Ranking 4 shapes of H₆⁵⁺

Shape I: Sites 1–6 are fixed in the xy plane at (0,0), (2,0), (3,1), (4,2), (5,1) and (7,1), with x in units of 0.7 and y in units of 0.7√3.
Shape II: Sites 1–6 are fixed in the xy plane at (0,1), (1,0), (1,2), (2,1), (2,3) and (3,2), with x in units of 0.7 and y in units of 0.7√3.
Shape III: Sites 1–6 are fixed in the xy plane at (0,1), (1,0), (2,1), (3,0), (4,1) and (6,1), with x in units of 0.7 and y in units of 0.7√3.
Shape IV: Sites 1–6 are fixed in the xy plane at (0,1), (0,3), (1,0), (1,2), (2,1) and (2,3), with x in units of 0.7 and y in units of 0.7√3.
Each site holds a proton. An electron in ℝ³ has H = −½Δ − Σ Zᵢ/rᵢ in atomic units, Zᵢ being the 6 charges and rᵢ its distances to them. How do I, II, III and IV rank by the ground energy E, and by E + U with the nuclear repulsion U?

Bounds are rounded outwards (lower ones down, upper ones up). Differences and the percentage come from the printed bounds.

First, each one's point group, its repulsion, and the upper bound from an atomic orbital exp(−Zᵢrᵢ) on the best site:
I (Cs): U = 6/1.4 + 3/√5.88 + 2/2.8 + 3/√13.72 + 1/√25.48 is in [7.2452, 7.2453]. Site 3 feels the potential 3/1.4 + 1/2.42 + 1/2.8 ≈ 2.91, and gives E ≤ −3.08.
II (C₂h): U = 9/1.4 + 3/√5.88 + 2/2.8 + 1/√13.72 is in [8.6500, 8.6501]. Site 3 feels the potential 4/1.4 + 1/2.42 ≈ 3.27, and gives E ≤ −3.34.
III (Cs): U = 8/1.4 + 3/√5.88 + 2/2.8 + 1/√13.72 + 1/4.2 is in [8.1738, 8.1739]. Site 3 feels the potential 4/1.4 + 1/2.8 ≈ 3.21, and gives E ≤ −3.29.
IV (C₂v): U = 8/1.4 + 3/√5.88 + 2/2.8 + 2/√13.72 is in [8.2056, 8.2057]. Site 4 feels the potential 4/1.4 + 1/2.42 ≈ 3.27, and gives E ≤ −3.34.

By Lieb's monotonicity theorem, E can't fall if none of the 15 distances shrinks.
E(II) ≤ E(III): sending II's sites 1–6 to III's 2, 1, 4, 3, 6, 5 stretches R₁₅ from 2.8 to 3.70, R₂₅ from 3.70 to 4.2, R₃₅ from 1.4 to 2.42 and R₄₅ from 2.42 to 2.8.
E(II) ≤ E(IV): sending II's sites 1–6 to IV's 1, 3, 4, 5, 6, 2 stretches R₂₆ from 2.8 to 3.70 and R₄₆ from 1.4 to 2.8.
E(III) ≤ E(I): going from one to the other stretches R₁₃ from 1.4 to 2.42, R₁₄ from 2.42 to 3.70, R₁₅ from 2.8 to 3.70, R₁₆ from 4.2 to 5.05 and R₂₄ from 1.4 to 2.8.
E(IV) ≤ E(I): sending IV's sites 1–6 to I's 4, 1, 6, 3, 5, 2 stretches R₁₂ from 2.42 to 3.70, R₁₃ from 1.4 to 2.42, R₂₃ from 3.70 to 5.05, R₂₄ from 1.4 to 2.42, R₂₅ from 2.8 to 3.70 and R₃₄ from 2.42 to 2.8.

Write E = −k²/2. Relative to −½Δ + k²/2, each k/rᵢ has the eigenvalue 1/n on the nth shell of Sturmians (hydrogen orbitals with exponent k) about its site. Raising these to 1/(N+1) past shell N can only strengthen the attraction, and dropping them only weaken it, so finite matrices enclose E (Birman–Schwinger). The table has these enclosures, and how many of the 6 pairs they order.
N | I | II | III | IV | by E | by E+U | time
2 | [−4.18, −2.29] | [−4.40, −2.77] | [−4.35, −2.65] | [−4.31, −2.58] | 0 | 0 | 0.1 s
4 | [−3.54, −3.14] | [−3.98, −3.77] | [−3.86, −3.56] | [−3.80, −3.55] | 3 | 5 | 0.1 s
6 | [−3.466, −3.391] | [−3.944, −3.910] | [−3.811, −3.759] | [−3.763, −3.720] | 5 | 6 | 0.3 s
8 | [−3.456, −3.432] | [−3.938, −3.925] | [−3.803, −3.786] | [−3.756, −3.740] | 6 | 6 | 0.9 s
10 | [−3.452, −3.441] | [−3.9360, −3.9290] | [−3.8005, −3.7922] | [−3.7531, −3.7453] | 6 | 6 | 2.9 s

With the best bounds above, the differences in E are III − II in [0.128, 0.144], IV − III in [0.039, 0.056] and I − IV in [0.293, 0.313]. So II < III < IV < I. The widest enclosure is 2.3% of the least difference between II and I, 0.477. Despite a smaller U, III binds the electron better than IV. The single orbitals wrongly put IV below III. The differences in E + U are III − I in [0.569, 0.589], IV − III in [0.070, 0.088] and II − IV in [0.253, 0.269]. So I < III < IV < II.